The vertical singlet–triplet gap of SCl⁺, by partitioning

SCl⁺ has a bond of 1.89 Å, with z pointing from S to Cl. Ĥ is the Coulomb Hamiltonian of 12 electrons (20 more are frozen) in 8 orbitals: 7σ² 8σ² 9σ² 3π⁴ 4π² of Hartree–Fock (ROHF) in cc-pVTZ, and the virtual combination closest to the STO-3G space. Its rounded integrals define a finite-basis problem, not the continuum one. Energies are in mEh, with totals counted from E(ROHF) = −856.705 Eh. The spin-averaged Fock levels are 7σ −1485 (69% on Cl), 8σ −1177 (64% on S), 9σ −860, 3π −810 (87% on Cl), 4π −512 (87% on S) and 10σ −56 (56% on S). Percentages are uncertified weights of orbitals on atoms and, below, of vectors in excitations i → a of the ROHF determinant (only the largest are listed). The active orbitals are then relaxed to minimize the mean energy of the two states below (CASSCF), and keep their names.

Bound G = E(triplet) − E(singlet) between the lowest states of each spin in these orbitals (labels in C₂v), from growing sets of perturbatively selected configurations. Bounds are rounded outwards. Widths are taken from the printed bounds; other table entries, intermediate steps and diagnostics use unrounded values.

As an exception, the bounds on G come from the printed bounds on the two energies. The Ritz bound U is rounded up.

Each set starts from the heaviest configuration in its spin's lowest state, as found by an untimed diagonalization. The kept configurations give a Ritz bound U, with residual r. Replacing Ĥ's block among the others by anything smaller gives a lower bound, as a small Schur complement. Two choices are a flat floor q, and a scaled diagonal U + κ(D − U), with D each configuration's mean energy. The best q and κ are found from that whole block, and proved by Cholesky factorizations. For small r, the scaled bound is usually about U − e₂/κ, where e₂ = Σr²/(D − U) is the second-order correction.

The singlet (104 ¹A₁ states) starts from another filling of 4π². Left outside is a state that is 87% other fillings of 4π², too low for a useful κ. With a residual norm of 235.13 and q = 8, the flat bound is 40.05 − √(32.05² + 235.13²) ≈ −197.3.
kept | ms | U | ‖r‖ | q | flat bound | e₂ | κ | scaled bound | state that limits κ
1 | 6 | 72.1 | 235 | 8 | −197.3 | – | – | – | 87% other fillings of 4π²
4 | 8 | 38.8 | 182 | 190 | −113.0 | 37.1 | 0.40 | −47.1 | 70% 3π → 4π
7 | 7 | 25.2 | 163 | 216 | −92.4 | 24.8 | 0.47 | −25.9 | 55% 3π → 4π
15 | 8 | 5.9 | 109 | 461 | −23.8 | 7.88 | 0.64 | −7.2 | 41% 4π² → 10σ²
27 | 8 | 0.8 | 56.8 | 461 | −9.3 | 2.25 | 0.66 | −3.2 | 40% 3π 4π → 10σ²
47 | 10 | −1.05 | 29.0 | 462 | −3.06 | 0.431 | 0.70 | −1.70 | 41% 3π 4π → 10σ²
With 27 kept, the scaled bound is 1.7 under the uncertified −1.490, and the flat one 7.8. Plain U − e₂ is no bound: with 4 kept it gives 1.7, above that −1.490.

The triplet (96 ³A₂ states) starts from ROHF's occupations. Its largest second-order terms are 20.7 (9σ 3π → 4π 10σ), 10.9 (9σ² → 10σ²) and 2.86 (3π² → 4π²). With a residual norm of 206.79 and q = 128, the flat bound is 66.33 − √(61.67² + 206.79²) ≈ −149.5.
kept | ms | U | ‖r‖ | q | flat bound | e₂ | κ | scaled bound | state that limits κ
1 | 7 | 4.7 | 207 | 128 | −149.5 | 47.7 | 0.45 | −80.9 | 86% 3π → 4π
4 | 6 | −4.0 | 183 | 139 | −130.0 | 35.8 | 0.48 | −67.4 | 80% 3π → 4π
8 | 7 | −14.9 | 158 | 173 | −106.5 | 22.2 | 0.55 | −53.3 | 45% 3π² → 4π²
14 | 7 | −28.4 | 115 | 403 | −59.0 | 8.88 | 0.66 | −42.1 | 34% 8σ 3π² → 4π² 10σ
25 | 7 | −34.0 | 60.1 | 403 | −44.2 | 2.88 | 0.66 | −38.7 | 33% 8σ 3π² → 4π² 10σ
43 | 9 | −36.11 | 30.1 | 635 | −37.55 | 0.581 | 0.71 | −36.97 | 29% 8σ 3π² → 4π² 10σ
With 25 kept, the scaled bound is 2.0 under the uncertified −36.688, and the flat one 7.5. Ignoring the signs outside the kept 25, as Gershgorin's discs do, would cut κ from 0.66 to 0.09.

Factorizations show that no other symmetry of either spin in this space falls below its bound. Row by row, with the better lower bound, G lies in [−153.0, 202.0], [−106.2, 43.1], [−78.5, 11.0], [−48.0, −21.2], [−39.5, −30.8] and [−35.92, −34.41]. The last is [−0.978, −0.936] eV, with a width of 4.3% of the uncertified |G| = 35.20 mEh. In this space the triplet is lower, as row 4 is the first to show.

Varying S–Cl, with new orbitals and about 45% kept:
S–Cl | singlet | energy | triplet | energy | G
1.60 Å | ¹A₁, 96% other fillings of 4π² | [87.13, 87.45] | ³A₂, 98% ROHF's occupations | [52.96, 53.31] | [−34.49, −33.82]
1.89 Å | ¹A₁, 89% other fillings of 4π² | [−1.70, −1.05] | ³A₂, 94% ROHF's occupations | [−36.97, −36.11] | [−35.92, −34.41]
2.20 Å | ¹A₁, 72% other fillings of 4π² | [21.17, 21.99] | ³A₂, 87% ROHF's occupations | [−16.2, −14.4] | [−38.19, −35.57]
2.60 Å | ¹A₁, 46% other fillings of 4π² | [72.6, 77.0] | ³A₂, 79% ROHF's occupations | [29.8, 31.1] | [−47.2, −41.5]
3.00 Å | ¹A₁, 32% 3π 9σ → 4π 10σ | [−52.6, 117.8] | ³A₂, 60% ROHF's occupations | [15.1, 52.3] | [−102.7, 104.9]